Proving Temple's hypothesis for ¹A₁, ³B₂ and ¹B₂ in BHe₂⁷⁺ (isosceles triangle with apex angle 120°, R = 0.5 bohr)

Two electrons move in the continuum around fixed nuclei: He(1) and He(2) are each a distance R from B, at an angle of 120°, where R = 0.5. In atomic units Ĥ = h₁ + h₂ + 1/r₁₂, with h = −∇²/2 − 2/r_He(1) − 5/r_B − 2/r_He(2). Energies omit the nuclear repulsion, 2·10/0.5 + 4/0.866 ≈ 44.619. The point group is C2v, with He(1) at (0, 0.43, −0.14), B at (0, 0, 0.11) and He(2) at (0, −0.43, −0.14). In each of the sectors ¹A₁ (totally symmetric), ³B₂ (transforming like y) and ¹B₂, the levels are E₀ ≤ E₁ ≤ …, with each multiplet counted once. How much repulsion must a bound on E₁ keep for Temple's inequality to bound E₀?

Bounds are rounded outwards (lower ones and ρ down, upper ones up). Gaps and widths come from the printed numbers, and the gaps are rounded up.

For a normalized ψ of K symmetrized correlated Gaussians, λ = ⟨Ĥ⟩ is an upper bound and r = (Ĥ − λ)ψ is the residual. If λ < ρ ≤ E₁, then (Ĥ − E₀)(Ĥ − ρ) ≥ 0, which gives Temple's E₀ ≥ λ − ‖r‖²/(ρ − λ). Even with half its kinetic energy, h is certified to stay above −34. So with T the electrons' kinetic energy and any s > 0, Ĥ + c ≥ (T + s)/2 for c = 68 + s/2. Dividing the product by Ĥ + c discounts the residual's short wavelengths, and gives the weighted bound E₀ ≥ λ − μ(ρ + c)/(ρ − λ) for a certified μ ≥ 2⟨r|(T + s)⁻¹|r⟩. Both norms are rounded up far enough to cover the rounding of λ.

The states of h below −3.3 are counted by the eigenvalues above 1 of its Birman–Schwinger kernel. Expanding that in 1518 Sturmians, with a bound on the rest, shows that eigenvalue number 15 is at most 0.903, so there are only 14: 7×a₁ + 3×b₂ + 3×b₁ + a₂. Gaussian orbitals |i⟩ approximate those, and 7×a₁ + 4×b₂ + 3×b₁ + a₂ more, marked °, allow for correlation. Bounds on their residuals prove h ≥ Σ eᵢ|i⟩⟨i| − 3.3(1 − P), where P projects on all 29. These are the main ones used below, with their radius about the centre of charge, their mean inverse distance from each kind of centre (which shows where they sit) and their e:

orbital | √⟨r²⟩ | ⟨1/r_He(1)⟩ | ⟨1/r_B⟩ | e
1a₁ | 0.342 | 2.08 | 5.04 | −20.550
1b₂ | 0.659 | 2.24 | 1.87 | −10.287
2a₁ | 0.705 | 1.79 | 2.06 | −9.184
3a₁ | 0.97 | 1.17 | 1.67 | −7.220
2b₂ | 1.2 | 1.05 | 1.03 | −4.648
3b₂ | 1.6 | 0.92 | 0.88 | −4.381
6a₁ | 1.6 | 0.82 | 0.91 | −4.148
8a₁° | 1.4 | 1.62 | 1.26 | −1.957
4b₂° | 1.3 | 1.87 | 1.31 | −1.610
5b₂° | 1.0 | 1.58 | 1.72 | −1.517
6b₂° | 0.77 | 2.00 | 1.69 | −0.283
13a₁° | 0.62 | 2.08 | 3.50 | 8.027
14a₁° | 0.58 | 2.09 | 7.06 | 10.673

Without repulsion a configuration has its bare energy, the sum of its e. A state with an electron outside P is only known to lie above −20.550 − 3.3 = −23.850, a ceiling on every bound from these orbitals. Bazley's projection restores part of the repulsion: by Cauchy–Schwarz, 1/r₁₂ is at least the operator that is (Q r₁₂ Q)⁻¹ on a set Q of configurations and 0 elsewhere, so that replacement lowers every level. A bound is set either by an eigenvalue of the matrix inside Q or by something left outside. Q starts from the lowest two configurations. Each later step adds the lowest one outside if that holds the bound down, and otherwise the one that gains most at that step. The first few give a certificate: with their bare energies D on a diagonal and a rounded matrix M ≥ Q r₁₂ Q, completing squares in D + M⁻¹ − x leaves as many negative ones as there are eigenvalues below x. That is done with the exact M⁻¹ and shown rounded, without terms under 0.0005, and rounding M and x can leave it a little below the table's row for the same configurations. The conclusions use each table's last row, and not these short certificates. Each table also shows how far below λ the two bounds on E₀ fall with that ρ, rounded up.

¹A₁ has 14·15/2 (a₁⊗a₁) + 7·8/2 (b₂⊗b₂) + 6·7/2 (b₁⊗b₁) + 2·3/2 (a₂⊗a₂) = 157 configurations. With K = 256 (85 s), λ = −38.05339636, ‖r‖² = 2.20, s = 20, c = 78 and μ = 1.86×10⁻⁶.

added to Q | its bare energy | ρ set by | ρ | ρ − λ | Temple gap | weighted gap
nothing |  | 1a₁ 2a₁ | −29.734 | 8.31939636 | 0.265 | 0.00001080
(1a₁)² | −20.550 − 20.550 = −41.100 | 1a₁ 2a₁ | −29.734 | 8.31939636 | 0.265 | 0.00001080
1a₁ 2a₁ | −20.550 − 9.184 = −29.734 | Q's matrix | −28.255 | 9.79839636 | 0.225 | 0.00000945
1a₁ 6a₁ | −20.550 − 4.148 = −24.698 | Q's matrix | −28.209 | 9.84439636 | 0.224 | 0.00000941
1a₁ 8a₁° | −20.550 − 1.957 = −22.507 | Q's matrix | −28.182 | 9.87139636 | 0.223 | 0.00000939
1a₁ 14a₁° | −20.550 + 10.673 = −9.877 | Q's matrix | −28.155 | 9.89839636 | 0.223 | 0.00000937
1a₁ 13a₁° | −20.550 + 8.027 = −12.523 | Q's matrix | −28.128 | 9.92539636 | 0.222 | 0.00000935
all 157 |  | Q's matrix | −27.932 | 10.12139636 | 0.218 | 0.00000921

Dropping the repulsion already gives ρ > λ. For the first three, with x = −28.212:

rows of M | rows of M⁻¹, to four decimals | diagonal of D + M⁻¹ − x
0.426  −0.086  −0.023 | 2.4156  0.3175  0.0751 | −10.4724
−0.086  0.698  −0.185 | 0.3175  1.5221  0.1898 | 0.0001
−0.023  −0.185  1.522 | 0.0751  0.1898  0.6812 | 4.1952

The quadratic form is about −10.472(v₁ − 0.030v₂ − 0.007v₃)² + 4.196(v₃ + 0.046v₂)² + 0.0009v₂². Outside Q nothing is below 1a₁ 3a₁ at −27.770, so E₁ ≥ −28.212, against the table's −28.209.

³B₂ has 14·7 (a₁⊗b₂) + 6·2 (b₁⊗a₂) = 110 configurations. With K = 256 (89 s), λ = −29.2993088, ‖r‖² = 1.81, s = 20, c = 78 and μ = 7.01×10⁻⁶.

added to Q | its bare energy | ρ set by | ρ | ρ − λ | Temple gap | weighted gap
nothing |  | 1a₁ 2b₂ | −25.198 | 4.1013088 | 0.442 | 0.0000903
1a₁ 1b₂ | −20.550 − 10.287 = −30.837 | 1a₁ 2b₂ | −25.198 | 4.1013088 | 0.442 | 0.0000903
1a₁ 2b₂ | −20.550 − 4.648 = −25.198 | 1a₁ 3b₂ | −24.931 | 4.3683088 | 0.415 | 0.0000852
1a₁ 3b₂ | −20.550 − 4.381 = −24.931 | Q's matrix | −24.348 | 4.9513088 | 0.366 | 0.0000760
1a₁ 5b₂° | −20.550 − 1.517 = −22.067 | Q's matrix | −24.312 | 4.9873088 | 0.363 | 0.0000755
1a₁ 4b₂° | −20.550 − 1.610 = −22.160 | Q's matrix | −24.294 | 5.0053088 | 0.362 | 0.0000753
1a₁ 6b₂° | −20.550 − 0.283 = −20.833 | Q's matrix | −24.284 | 5.0153088 | 0.361 | 0.0000751
all 110 |  | Q's matrix | −24.262 | 5.0373088 | 0.360 | 0.0000748

Dropping the repulsion already gives ρ > λ. For the first three, with x = −24.349:

rows of M | rows of M⁻¹, to four decimals | diagonal of D + M⁻¹ − x
0.746  −0.004  −0.157 | 1.3705  0.0013  0.1428 | −5.1175
−0.004  1.174  0.028 | 0.0013  0.8522  −0.0157 | 0.0032
−0.157  0.028  1.507 | 0.1428  −0.0157  0.6787 | 0.0967

The quadratic form is about −5.117(v₁ − 0.028v₃)² + 0.101(v₃ − 0.156v₂)² + 0.0007v₂². Outside Q nothing is below the ceiling at −23.850, so E₁ ≥ −24.349, against the table's −24.348.

¹B₂ has 14·7 (a₁⊗b₂) + 6·2 (b₁⊗a₂) = 110 configurations. With K = 256 (87 s), λ = −28.886652, ‖r‖² = 2.02, s = 20, c = 78 and μ = 9.64×10⁻⁶.

added to Q | its bare energy | ρ set by | ρ | ρ − λ | Temple gap | weighted gap
nothing |  | 1a₁ 2b₂ | −25.198 | 3.688652 | 0.548 | 0.000138
1a₁ 1b₂ | −20.550 − 10.287 = −30.837 | 1a₁ 2b₂ | −25.198 | 3.688652 | 0.548 | 0.000138
1a₁ 2b₂ | −20.550 − 4.648 = −25.198 | 1a₁ 3b₂ | −24.931 | 3.955652 | 0.511 | 0.000130
1a₁ 3b₂ | −20.550 − 4.381 = −24.931 | Q's matrix | −24.346 | 4.540652 | 0.445 | 0.000114
1a₁ 5b₂° | −20.550 − 1.517 = −22.067 | Q's matrix | −24.308 | 4.578652 | 0.442 | 0.000114
1a₁ 4b₂° | −20.550 − 1.610 = −22.160 | Q's matrix | −24.290 | 4.596652 | 0.440 | 0.000113
1a₁ 6b₂° | −20.550 − 0.283 = −20.833 | Q's matrix | −24.278 | 4.608652 | 0.439 | 0.000113
all 110 |  | Q's matrix | −24.250 | 4.636652 | 0.436 | 0.000112

Dropping the repulsion already gives ρ > λ. For the first three, with x = −24.347:

rows of M | rows of M⁻¹, to four decimals | diagonal of D + M⁻¹ − x
0.635  −0.002  −0.190 | 1.6371  0.0083  0.2081 | −4.8529
−0.002  1.170  −0.031 | 0.0083  0.8552  0.0188 | 0.0042
−0.190  −0.031  1.496 | 0.2081  0.0188  0.6953 | 0.1113

The quadratic form is about −4.853(v₁ − 0.002v₂ − 0.043v₃)² + 0.120(v₃ + 0.159v₂)² + 0.0012v₂². Outside Q nothing is below the ceiling at −23.850, so E₁ ≥ −24.347, against the table's −24.346.

Below, E₀ is enclosed by λ and the smallest gap. Separate Ritz calculations bound E₁ from above. The width of E₀'s enclosure is given relative to the ionization energy (the ion's ground energy, from a separate trial function, less this level's upper bound: −20.548 + 38.053 = 17.505 for ¹A₁, −20.548 + 29.299 = 8.751 for ³B₂, −20.548 + 28.886 = 8.338 for ¹B₂).

sector | leading configurations of E₀ → E₁ (uncertified) | E₀ | width | E₁ | E₁ − E₀
¹A₁ | (1a₁)² (99%) → 1a₁ 2a₁ (97%) | [−38.05340557, −38.05339636] | 0.000053% | [−27.932, −27.837] | [10.121, 10.217]
³B₂ | 1a₁ 1b₂ (over 99%) → 1a₁ 2b₂ (93%) | [−29.2993836, −29.2993088] | 0.00085% | [−24.262, −24.215] | [5.037, 5.085]
¹B₂ | 1a₁ 1b₂ (98%) → 1a₁ 2b₂ (95%) | [−28.886764, −28.886652] | 0.0013% | [−24.25, −24.197] | [4.636, 4.690]

The second Ritz value of ψ's Gaussians, −27.763 in ¹A₁, −24.125 in ³B₂ and −24.047 in ¹B₂, is above E₁ and would be a false ρ. The lowest triplet is ³B₂, as the same methods give ³A₁ ≥ −28.288, ³B₁ ≥ −27.233 and ³A₂ ≥ −24.139.